A lower bound on the ²P° energy of Hf⁶⁷⁺ from three moments of the distance between electrons

In Hf⁶⁷⁺, N = 5 electrons move around a fixed nucleus of charge Z = 72. In atomic units their nonrelativistic Hamiltonian is H = Σ h_i + Σ 1/r_ij, with h = −½∇² − Z/r and the second sum over the 10 pairs. We bound E, the lowest energy with total spin S = 1/2, orbital angular momentum L = 1 and odd parity, in the continuum and not just in a basis set. H conserves those and the z components of S and L, so we fix them all. States and levels of H always mean those of this sector. Working is shown rounded, but the final bounds have been verified in interval arithmetic from the exact integrals. Bounds on E are rounded outwards, and the windows between them come from the printed numbers. Some other working uses unrounded values, so its last digits may not match, and a number printed as zero may only be small.

Shells and pairs
The levels of h are −Z²/2n², which is −2592 for the K shell (1s) and −648 for the L shell (2s and 2p). Call everything orthogonal to them external, or X. There h ≥ −Z²/18 = −288.0. The lowest occupation of the shells is K²L³, with a one-electron energy of −(11/8)Z² = −7128. It has two ²P° terms, from the configurations A = 1s² 2s² 2p and B = 1s² 2p³.

The mean of any function of r₁₂ in a pair state is a combination of the direct and exchange radial integrals F^k and G^k of its k-th Legendre component. For Z = 1 these are:
integral | r₁₂ | 1/r₁₂ | 1/r₁₂²
F⁰(1s,1s) | 35/16 | 5/8 | 2/3
F⁰(1s,2s) | 1007/162 | 17/81 | 0.09007
G⁰(1s,2s) | −896/19683 | 16/729 | 512/10935
F⁰(1s,2p) | 2549/486 | 59/243 | 0.08833
G¹(1s,2p) | −896/2187 | 112/2187 | 256/3645
F⁰(2s,2s) | 2167/256 | 77/512 | 4/105
F⁰(2s,2p) | 2001/256 | 83/512 | 17/420
G¹(2s,2p) | −837/256 | 45/512 | 3/56
F⁰(2p,2p) | 1815/256 | 93/512 | 11/210
F²(2p,2p) | −165/256 | 45/512 | 2/21

They scale as 1/Z, Z and Z². Here are the pair states at Z = 72, with the mean number of pairs that the ²P° terms have in each.
pair | number in A | number in B | integrals | ⟨r₁₂⟩ | ⟨1/r₁₂⟩ | ⟨1/r₁₂²⟩
1s² ¹S | 1 | 1 | F⁰ | 0.03038 | 45.00 | 3456
1s2s ¹S | 1 | 0 | F⁰ + G⁰ | 0.08570 | 16.69 | 709.6
1s2s ³S | 3 | 0 | F⁰ − G⁰ | 0.08697 | 13.53 | 224.2
1s2p ¹P° | 1/2 | 3/2 | F⁰ + (1/3)G¹ | 0.07095 | 18.71 | 579.3
1s2p ³P° | 3/2 | 9/2 | F⁰ − (1/3)G¹ | 0.07474 | 16.25 | 336.5
2s² ¹S | 1 | 0 | F⁰ | 0.1176 | 10.83 | 197.5
2s2p ¹P° | 1/2 | 0 | F⁰ + (1/3)G¹ | 0.09342 | 13.78 | 302.4
2s2p ³P° | 3/2 | 0 | F⁰ − (1/3)G¹ | 0.1237 | 9.562 | 117.3
2p² ¹S | 0 | 2/3 | F⁰ + (2/5)F² | 0.09489 | 15.61 | 469.0
2p² ³P | 0 | 3/2 | F⁰ − (1/5)F² | 0.1003 | 11.81 | 172.8
2p² ¹D | 0 | 5/6 | F⁰ + (1/25)F² | 0.09811 | 13.33 | 291.3
The pairs 2s² ¹S and 2p² ¹S have the same symmetry. The element between them, −G¹(2s,2p)/√3, is 0.02622 for r₁₂, −3.654 for 1/r₁₂ and −160.3 for 1/r₁₂². That is all that connects A and B, with a factor √6/3.

The upper bound
Summed over the pairs, the repulsion is 45.00 + 16.69 + 3·13.53 + (1/2)·18.71 + (3/2)·16.25 + 10.83 + (1/2)·13.78 + (3/2)·9.562 = 168.1 in A, likewise 185.4 in B, and −3.0 between them. The lower eigenvalue of that matrix is 167.6, so the hydrogenic state has the energy −6960.4. With Z − q in place of Z in its orbitals, it has −(11/8)(Z² − q²) + 2.328(Z − q). That is least at q = 0.846, and gives E ≤ −6961.4. Hydrogenic orbitals with the separate charges 71.7 for 1s, 70.6 for 2s and 69.8 for 2p, made orthogonal in order of n, give E ≤ −6961.4 from A alone, which is no better to these digits.

A first lower bound
Bazley's inequality says that 1/r₁₂ ≥ Π(Π r₁₂ Π)⁻¹Π for any projector Π on pair states. For each pair we may choose Π according to where the other electrons are, since that commutes with everything that acts on the pair. Take Π to project on the KK, KL or LL pair states, whichever makes the number of K electrons 2. The resulting Hamiltonian conserves the occupation of the shells. With two K electrons, each pair within the K and L shells keeps a repulsion of 1/⟨r₁₂⟩. The exception is 2s² ¹S with 2p² ¹S, whose 2 × 2 matrix has to be inverted. That gives them 9.064 and 11.23, with −2.504 between them. All other pairs keep nothing.

In K²L³ the repulsion kept is 32.91 + 11.67 + 3·11.50 + (1/2)·14.09 + (3/2)·13.38 + 9.064 + (1/2)·10.70 + (3/2)·8.084 = 132.7 in A, likewise 145.2 in B, and −2.0 between them. The lower eigenvalue of that matrix is 132.4, which gives an energy of −6995.6. In K²L²X, the K and L electrons must have spin 0 or 1. Of such terms, 1s² 2s² with 1s² 2p² ¹S keeps the least repulsion, 32.91 + 11.67 + 3·11.50 + 9.064 = 88.1 in 1s² 2s², likewise 98.4 in 1s² 2p², and −2.5 between them. The lower eigenvalue of that matrix is 87.6. In the same way, each other occupation that occurs in the sector has a floor under its energy.
occupation | one-electron energy ≥ | lowest term | repulsion kept | floor
K²L²X | −6768.0 | 1s² 2s² with 1s² 2p² ¹S | 87.6 | −6680.4
K²LX² | −6408.0 | 1s² 2s ²S | 56.0 | −6352.0
KL⁴ | −5184.0 | – | 0 | −5184.0
KL³X | −4824.0 | – | 0 | −4824.0
KL²X² | −4464.0 | – | 0 | −4464.0
L⁵ | −3240.0 | – | 0 | −3240.0
L⁴X | −2880.0 | – | 0 | −2880.0
L³X² | −2520.0 | – | 0 | −2520.0
Of the remaining occupations that symmetry doesn't rule out, K²X³ has the lowest floor, −6015.1.
Every floor is higher, so E ≥ −6995.6.

Spending the spare energy
The other occupations have energy to spare, and we can trade it for more repulsion in the lowest one. Write V = 1/r₁₂, W = Π(Π r₁₂ Π)⁻¹Π and Q = 1 − Π. Bazley's inequality loses Δ = ΠVΠ − W. For any operator Y, expanding (1 − r₁₂Y)†V(1 − r₁₂Y) ≥ 0 gives V ≥ Y + Y† − Y†r₁₂Y. With Y = (1 − τ)W + τVΠ, that is V ≥ ΠVΠ − (1 − τ)²Δ + τ(QVΠ + ΠVQ). The last term takes the pair out of Π, and we remove it by completing a square with any κ > 0:
V ≥ ΠVΠ − (1 − τ)²Δ − τ²σ²/κ − κQ, where σ² = ΠV²Π − (ΠVΠ)².
The best τ is Δκ/(Δκ + σ²), which recovers τΔ. In return, a pair that is outside Π now attracts with strength κ. We use this only where the other electrons' shells are those of K²L³ less a pair in Π, with its own κ and τ for KK, KL and LL pairs, and keep Bazley's inequality elsewhere.

For example, 1s2s ³S has Δ = 13.53 − 1/0.08697 = 2.03 and σ² = 224.2 − 13.53² = 41.1. For small κ a class of pairs recovers about κΔ²/σ². Summed over the pairs:
pairs | Δ | σ² | Δ²/σ² in A
KK | 12.1 | 1431 | 0.10
KL | 17.7 in A, 19.9 in B | 778 in A, 670 in B | 0.40
LL | 5.52 in A, 8.29 in B, −0.938 between | 162 in A, 286 in B, −52.0 between | 0.19

Each other occupation pays for every pair whose removal leaves the same shells as removing a pair from K²L³. Its spare energy, the height of its floor above −6995.6, has to cover both that payment and the gain in the bound.
occupation | spare energy | payment
K²L²X | 315.2 | 2κ_KL + 2κ_LL
K²LX² | 643.6 | κ_LL
KL⁴ | 1812 | 4κ_KK + 6κ_KL
KL³X | 2172 | κ_KK + 3κ_KL
KL²X² | 2532 | κ_KL
L⁵ | 3756 | 10κ_KK
L⁴X | 4116 | 4κ_KK
L³X² | 4476 | κ_KK

The occupation with the least to spare for each payment is K²L²X. A unit of its spare energy buys at first 0.40/2 = 0.20 from KL pairs or 0.19/2 = 0.094 from LL pairs. It pays nothing for KK pairs, so only the other occupations limit κ_KK. We optimize the prices in several forms, to two digits, and note which occupation has the least left over.
form | κ_KK | κ_KL | κ_LL | least left over | gain
all equal | 73 | 73 | 73 | K²L²X | 19.6
only KK pairs | 370 | 0 | 0 | L⁵ | 9.2
only KK and KL pairs | 230 | 140 | 0 | K²L²X | 21.5
only KK and LL pairs | 370 | 0 | 150 | K²L²X | 13.6
all free | 290 | 98 | 47 | K²L²X | 24.2

The proof
KK pairs: σ²/κ is 1431/290 = 4.93, so take τ = 0.71 ≈ 12.1/(12.1 + 4.93). The loss is 0.29²·12.1 + 0.71²·4.93 = 3.50.
KL pairs: σ²/κ is 778/98 = 7.93, so take τ = 0.69 ≈ 17.7/(17.7 + 7.93). The loss is 0.31²·17.7 + 0.69²·7.93 = 5.48 in A, 5.16 in B.
LL pairs: σ²/κ is 162/47 = 3.44, so take τ = 0.62 ≈ 5.52/(5.52 + 3.44). The loss is 0.38²·5.52 + 0.62²·3.44 = 2.12 in A, 3.54 in B, −0.561 between.
So K²L³ keeps a repulsion of 157.0 in A, 173.2 in B and −2.4 between them, with the lower eigenvalue 156.6, for an energy of −6971.4. After paying, the lowest other floors are −6680.4 − 2·98 − 2·47 = −6970.4 for K²L²X, −5184.0 − 4·290 − 6·98 = −6932.0 for KL⁴ and −6352.0 − 47 = −6399.0 for K²LX².

Result
−6971.4 ≤ E ≤ −6961.4. The window of 10.0 is 6.0% of the hydrogenic state's repulsion, where Bazley's inequality alone left 34.2.